Covering a molecule with small reduced density matrices: 6 electrons in 8 orbitals of the molecule C=C1SN1C

The molecule C₃H₅NS (SMILES C=C1SN1C, with its heavy atoms numbered from the left). Bond lengths in Å: C1–C2 1.31; C2–S 1.73; C1–H7 1.07. We keep 6 electrons in 8 localized RHF/6-31G* orbitals, and freeze the other 40. Filled in the mean field: 1 = σ(C1–H7), 2 = σ(C2–S), 3 = π(C1–C2). Empty: 4 = π*(C1–C2), 5 = σ*(C2–S), 6 = σ*(C1–H7), 7 = outer π(C1–C2), 8 = outer σ(C2–C1–H7). Outer orbitals lie beyond the valence shells.

H = Σ h_pq E_pq + ½ Σ (pq|rs)(E_pq E_rs − δ_qr E_ps), where E_pq = a_p†a_q + b_p†b_q, and a and b annihilate up and down electrons. Our bounds are for this finite model, defined by these rounded integrals, with h_pq = h_qp, (pq|rs) = (qp|rs) = (rs|pq) and all others zero. Repulsion integrals under 15 were replaced by their mean field. All energies are in millihartree.
h11 = −2603, h22 = −2426, h33 = −2297, h44 = −1984, h55 = −1721, h66 = −1687, h77 = −1286, h88 = −1252, h12 = −27, h13 = −1, h15 = 29, h16 = −199, h18 = 203, h23 = −3, h25 = −306, h26 = 16, h28 = 54, h34 = 1, h37 = 321, h45 = 4, h46 = 2, h47 = 10, h48 = −1, h56 = −88, h57 = −4, h58 = −26, h67 = −2, h68 = 65, h78 = −2
(11|11) = 698, (11|22) = 232, (11|33) = 383, (11|44) = 383, (11|55) = 235, (11|66) = 646, (11|77) = 368, (11|88) = 505, (22|22) = 598, (22|33) = 335, (22|44) = 367, (22|55) = 521, (22|66) = 228, (22|77) = 290, (22|88) = 278, (33|33) = 468, (33|44) = 465, (33|55) = 348, (33|66) = 379, (33|77) = 410, (33|88) = 369, (44|44) = 491, (44|55) = 384, (44|66) = 379, (44|77) = 407, (44|88) = 365, (55|55) = 512, (55|66) = 232, (55|77) = 300, (55|88) = 275, (66|66) = 651, (66|77) = 367, (66|88) = 474, (77|77) = 386, (77|88) = 347, (88|88) = 421
(13|13) = 19, (14|14) = 23, (16|16) = 156, (18|18) = 87, (24|24) = 16, (25|25) = 127, (28|28) = 15, (34|34) = 132, (37|37) = 66, (38|38) = 23, (45|45) = 19, (46|46) = 16, (47|47) = 59, (68|68) = 39, (78|78) = 18
(11|15) = −29, (11|18) = −155, (11|25) = 44, (11|34) = 104, (11|37) = −70, (11|47) = −57, (11|58) = 21, (22|16) = 22, (22|25) = 39, (22|26) = −16, (22|28) = −54, (22|34) = −95, (22|37) = −46, (22|47) = 34, (22|58) = −29, (33|16) = 77, (33|18) = −24, (33|25) = 90, (33|37) = −87, (44|16) = 81, (44|18) = −31, (44|25) = 102, (44|34) = −20, (44|37) = −102, (55|16) = 29, (55|25) = 64, (55|28) = −44, (55|34) = −99, (55|37) = −61, (55|47) = 41, (55|58) = −29, (66|15) = −25, (66|18) = −132, (66|25) = 43, (66|34) = 102, (66|37) = −76, (66|47) = −61, (66|58) = 19, (77|16) = 71, (77|18) = −27, (77|25) = 66, (77|34) = 26, (77|37) = −70, (77|47) = −23, (88|16) = 22, (88|18) = −81, (88|25) = 55, (88|34) = 49, (88|37) = −52, (88|47) = −24
(13|14) = 20, (13|46) = 15, (14|46) = 17, (16|34) = 34, (16|37) = −41, (16|47) = −35, (16|68) = −46, (18|34) = −25, (18|37) = 20, (18|47) = 22, (24|45) = 16, (25|34) = −40, (25|37) = −35, (25|47) = 26, (25|58) = −18, (28|34) = 15, (34|47) = −69, (34|58) = 16, (37|47) = 15

We want to raise a lower bound on the energy E of the lowest singlet by treating small clusters of orbitals exactly. Which clusters should they be, and how much does it matter that they agree where they overlap? The variational 2-RDM (two-electron reduced density matrix) lower bound, or bootstrap, is a semidefinite program. Its unknowns are the one- and two-body moments (expectation values), and it minimizes ⟨H⟩ under conditions that the true state meets. The moments that it finds, the minimizer, need not be those of any state. They can be taken real, and averaged over spin rotations. We start with the sum rules ⟨N⟩ = 6, ⟨E_pq N⟩ = 6⟨E_pq⟩ and ⟨S²⟩ = 0, and with ⟨O†O⟩ ≥ 0 for every O that removes two electrons (the P condition), adds two (Q) or moves one (G). At each step we try several further conditions, and keep the cheapest that gains at least three quarters as much as the best.

For orbital 1, say, α1 = a1†a1, β1 = b1†b1, α1′ = 1 − α1, n1 = E11, m1 = 2 − n1, S1 is its spin, and s1 and d1 project on single and double occupation. A configuration lists the number of electrons in each orbital. The upper bound comes from a trial state, here the lowest singlet eigenvector, at −9191.414. Its main configurations, with their weights rounded down, are 22200000 95.0%, 22020000 2.5%, 20202000 0.71%, 02200200 0.65%, 21111000 0.22%, 12110100 0.13%. Numbers are computed in floating point unless they are called proved. Proved bounds are rounded outwards. Unproved energies and gains can be off by 1 in their last digit, as we round them so that they add up. Working uses the printed numbers, an expectation value given without working uses the unrounded moments, and a 0 may be a small number rounded.

Step 1. P, Q and G give −9195.289, which leaves a gap of 3.875. We show a few of the moments, rounded, in units of 10⁻⁴. We mostly pick ones that differ a lot from the trial state's, or that a test below depends on.
moment | meaning | trial state | minimizer
d8 | outer σ(C2–C1–H7) doubly occupied | 12 | 20
m2m3 | holes in σ(C2–S) times holes in π(C1–C2) | 50 | 193
n4n6 | electrons in π*(C1–C2) times electrons in σ*(C1–H7) | 24 | 147
S1·S8 | spin correlation of σ(C1–H7) and outer σ(C2–C1–H7) | −7 | −6
S6·S8 | spin correlation of σ*(C1–H7) and outer σ(C2–C1–H7) | 0 | 5
E61² | a pair from σ(C1–H7) to σ*(C1–H7) | −1648 | −1710
E82E43 | electrons from σ(C2–S) to outer σ(C2–C1–H7) and from π(C1–C2) to π*(C1–C2) | −264 | −684
Against the trial state, the minimizer changes the terms of H that move no electrons by +5.75. Among the others, it saves most on moving two electrons from σ(C2–S) and π(C1–C2) to π*(C1–C2) and outer σ(C2–C1–H7) (−1.26), then a pair from σ(C1–H7) to σ*(C1–H7) (−0.97), then a pair from π(C1–C2) to π*(C1–C2) (−0.94).
With K = n4 + n5 + n6 + n7 + n8 electrons excited, ⟨K(K − 1)⟩/⟨K⟩ would be 1 for double excitations alone. It is 1.05 in the trial state and 1.67 in the minimizer, whose excitations come in larger bunches.

Erdahl's T1 condition is ⟨O†O + OO†⟩ ≥ 0 for any sum O of products of three annihilators. The three-body terms cancel. T2 is like T1, but for products of a creator followed by two annihilators. The negative eigenvalues of the whole T1 matrix, over spin orbitals, add up to −713 in those units, with most weight on products of the orbitals 245 (16%), 136 (14%), 334 (8%) and 134 (5%). Those of T2 add up to −4917, led by 3†25 (4%), 4†16 (4%), 4†34 (3%) and 6†34 (2%).

To find the numbered tests, we scan thousands of simple inequalities at the minimizer, and pick a few that it breaks, favouring short ones with a large estimated gain.

(1) W = S1·S8 − S6·S8 vanishes unless outer σ(C2–C1–H7) has an unpaired electron. If only orbital 1 has one too, W ≥ −¾, and if only 6 has, W ≥ −¼. If both have, W is 0 in the quartet and ±½√3 in the doublets. So, rounding down, W ≥ −⅞ s8.
⟨⅞ s8 + S1·S8 − S6·S8⟩ = ⅞(5) + (−6) − 5 ≈ −6.6, which is impossible. The trial state gives 3.

(2) The spin of σ(C1–H7) can couple to outer σ(C2–C1–H7) only while that holds one electron, and S1·S8 is −¾ in a singlet and ¼ in a triplet. So S1·S8 ≥ −¾ s8.
⟨¾ s8 + S1·S8⟩ = ¾(5) + (−6) = −2.25, which is impossible. The trial state gives 1.5.

We can ask that a few orbitals have a positive reduced density matrix, with only the electron numbers and spins that the other orbitals can complete. Its higher moments are new unknowns, shared with any other condition on those orbitals.
A condition's cost is its number of Lagrange multipliers: one for an equation or inequality, and r(r + 1)/2 for each spin block with r rows, which makes 6304 for P, Q and G. Its least eigenvalue is that of its matrix at the current minimizer, in the moments' units, with a row for each distinct product of operators. Its gain is the rise in the bound when we add it and solve again. A density matrix has a row for each allowed state. Higher moments are chosen to make the least eigenvalue as large as possible, even where kept conditions share them.
We rank the small sets of orbitals by an estimate of their gain, and try the leading ones and a few others. Once we have kept two sets of four orbitals, we rank only sets of three, and try a set of four only if a test points to it or it was a runner-up in the last step.
condition | cost | least eigenvalue | gain
density matrix of {1,8} | 15 | −0.42 | 0.093
density matrix of {1,2,4} | 105 | −0.14 | 0.001
density matrix of {1,4,6} | 105 | −1.6 | 0.242
density matrix of {1,6,8} | 105 | −0.87 | 0.478
density matrix of {4,6,8} | 105 | −0.79 | 0.292
density matrix of {1,3,6,8} | 902 | −0.58 | 0.954
density matrix of {1,4,6,8} | 902 | −0.56 | 1.090
We keep the density matrix of {1,4,6,8}, and the gap falls to 2.785.

T2′ extends T2 by letting each of its two squares add its own single annihilators, on any of the same orbitals, to O. Braces limit O to some orbitals. Doublet or quartet limits O to that spin. An independent density matrix keeps its higher moments to itself, which matters only if it has two or more orbitals in common with another. Three-positivity is ⟨O†O⟩ ≥ 0 for every O with terms of degree one and three, with the three-body moments as new unknowns.
How much of that density matrix was needed? Each of these follows from it, and is tried in its place.
condition | cost | least eigenvalue | gain | part of its gain
T1 on {1,4,6,8} | 220 | −8.1 | 0.316 | 29%
quartet T2 on {1,4,6,8} | 300 | −16 | 0.464 | 43%
density matrices of {1,4,6}, {1,4,8}, {1,6,8} and {4,6,8} | 420 | −1.6 | 0.735 | 67%
independent density matrices of {1,4,6}, {1,4,8}, {1,6,8} and {4,6,8} | 420 | – | 0.686 | 63%
T2′ on {1,4,6,8} | 2928 | −23 | 0.823 | 76%
T1 on {1,4,6,8} plus T2′ on {1,4,6,8} | 3148 | – | 0.823 | 76%
three-positivity on {1,4,6,8} | 5732 | −14 | 1.036 | 95%

Step 2.
moment | meaning | trial state | minimizer
d4 | π*(C1–C2) doubly occupied | 262 | 281
m2m3 | holes in σ(C2–S) times holes in π(C1–C2) | 50 | 170
m2n5 | holes in σ(C2–S) times electrons in σ*(C2–S) | 335 | 367
m3n5 | holes in π(C1–C2) times electrons in σ*(C2–S) | 48 | 158
E82E43 | electrons from σ(C2–S) to outer σ(C2–C1–H7) and from π(C1–C2) to π*(C1–C2) | −264 | −684
⟨K(K − 1)⟩/⟨K⟩ is 1.56, against 1.05 in the trial state.

(3) This tests the amplitude for moving a pair from π(C1–C2) to π*(C1–C2) with the T1 operators u = a2a5b5, v = a2a4b4 and w = a2a3b3, writing (u,v) for ⟨u†v + vu†⟩.
(u,u) = ⟨α2α5β5 + α2′α5′β5′⟩ = ⟨α2′ − α2′α5 − α2′β5 + α5β5⟩ = 103 − 101 − 83 + 80 = −1, which is already impossible
(v,v) = ⟨α2α4β4 + α2′α4′β4′⟩ = ⟨α2′ − α2′α4 − α2′β4 + α4β4⟩ = 103 − 30 − 26 + 281 = 328
(w,w) = ⟨α2α3β3 + α2′α3′β3′⟩ = ⟨1 − α2′ − α3′ − β3′ + α2′α3′ + α2′β3′ + α3′β3′⟩ = 10000 − 103 − 328 − 328 + 45 + 40 + 282 = 9608
(u,v) = ⟨a5†b5†b4a4⟩ = −2
(u,w) = ⟨a5†b5†b3a3⟩ = 144
(v,w) = ⟨a4†b4†b3a3⟩ = −1613
For O = 16u − 5v − w, (O,O) = 256(−1) + 25(328) + 9608 − 160(−2) − 32(144) + 10(−1613) = −2866, which is impossible. The trial state gives 1432.

(4) X = α3′ + β4 − α4 takes integer values, so X(X − 1) ≥ 0.
⟨½X(X − 1)⟩ = ⟨α4 − α3′α4 + α3′β4 − α4β4⟩ = 301 − 301 + 278 − 281 = −3, which is impossible. The trial state gives 1.1.

condition | cost | least eigenvalue | gain if independent | gain
density matrix of {3,4} | 15 | −0.82 | – | 0.033
density matrix of {2,3,5} | 105 | −1.2 | – | 0.180
density matrix of {2,4,5} | 105 | −1.1 | – | 0.182
density matrix of {3,4,8} | 105 | −0.33 | 0.106 | 0.124
density matrix of {4,5,6} | 105 | −0.09 | 0.000 | 0.000
density matrix of {1,3,4,6} | 902 | −0.52 | 0.356 | 0.408
density matrix of {1,3,6,8} | 902 | −0.08 | 0.040 | 0.047
density matrix of {2,3,4,5} | 902 | −0.67 | – | 0.351
density matrix of {2,4,5,8} | 902 | −0.37 | 0.403 | 0.405
We keep the density matrix of {1,3,4,6}, and the gap falls to 2.377.

Step 3. The unit is now 10⁻⁵.
moment | meaning | trial state | minimizer
m2m3 | holes in σ(C2–S) times holes in π(C1–C2) | 496 | 1639
m2n5 | holes in σ(C2–S) times electrons in σ*(C2–S) | 3351 | 3649
m2n8 | holes in σ(C2–S) times electrons in outer σ(C2–C1–H7) | 34 | 515
m3n5 | holes in π(C1–C2) times electrons in σ*(C2–S) | 478 | 1603
E82E43 | electrons from σ(C2–S) to outer σ(C2–C1–H7) and from π(C1–C2) to π*(C1–C2) | −2638 | −6756
⟨K(K − 1)⟩/⟨K⟩ is 1.46, against 1.05 in the trial state.

The negative eigenvalues of T1 add up to −4835, led by 235 (11%), 245 (9%), 256 (7%) and 334 (6%). Those of T2 add up to −34468, led by 3†25 (4%), 4†25 (3%), 2†34 (2%) and 4†34 (2%).

(5) This tests the amplitude for moving an electron from σ*(C2–S) to outer σ(C2–C1–H7) with the T1 operators u = a2a5b5, v = a2b5a8 and w = a2a8b8.
(u,u) = ⟨α2α5β5 + α2′α5′β5′⟩ = ⟨α2′ − α2′α5 − α2′β5 + α5β5⟩ = 1027 − 999 − 826 + 805 = 7
(v,v) = ⟨α2β5α8 + α2′β5′α8′⟩ = ⟨α2′ − α2′β5 − α2′α8 + β5α8⟩ = 1027 − 826 − 142 + 92 = 151
(w,w) = ⟨α2α8β8 + α2′α8′β8′⟩ = ⟨α2′ − α2′α8 − α2′β8 + α8β8⟩ = 1027 − 142 − 115 + 151 = 921
(u,v) = ⟨a8†a5α2′ − a8†a5β5⟩ = −26 − 54 = −80
(u,w) = ⟨a8†b8†b5a5⟩ = 92
(v,w) = ⟨b8†b5α2′ − b8†b5α8⟩ = 46 − 13 = 33
For O = 10u + 4v − w, (O,O) = 100(7) + 16(151) + 921 + 80(−80) − 20(92) − 8(33) = −4467, which is impossible. The trial state gives 2836.

condition | cost | least eigenvalue | gain
density matrix of {1,2,7} | 105 | 3.2 | 0.000
density matrix of {2,3,5} | 105 | −11 | 0.143
density matrix of {2,4,5} | 105 | −10 | 0.161
density matrix of {2,5,8} | 105 | −4.8 | 0.087
We keep the density matrix of {2,4,5}, and the gap falls to 2.216.

In one more step we solve with 5 conditions, but the one that we would keep narrows the gap by only 5%. We stop without it.

These three additions cost 1909. Leaving out each addition in turn would lose 0.680, 0.387 and 0.161. For comparison, P, Q and G would leave 1.901 with all of T1 at a cost of 15792, or 0.117 with all of T2′ at a cost of 164856.

For the conditions that we kept, the Lagrange multipliers write H as a constant plus terms with nonnegative expectation values (a sum-of-squares certificate, too long to print). Rounding them and the trial state, checking in exact arithmetic and rounding the result outwards proves −9193.631 ≤ E ≤ −9191.414.
Evaluating the certificate in the trial state shows where the remaining gap is, rounded so as to add up: 0.440 in P, 0.107 in Q, 1.306 in G, 0.190 in the density matrix of {1,4,6,8}, 0.105 in the density matrix of {1,3,4,6} and 0.068 in the density matrix of {2,4,5}.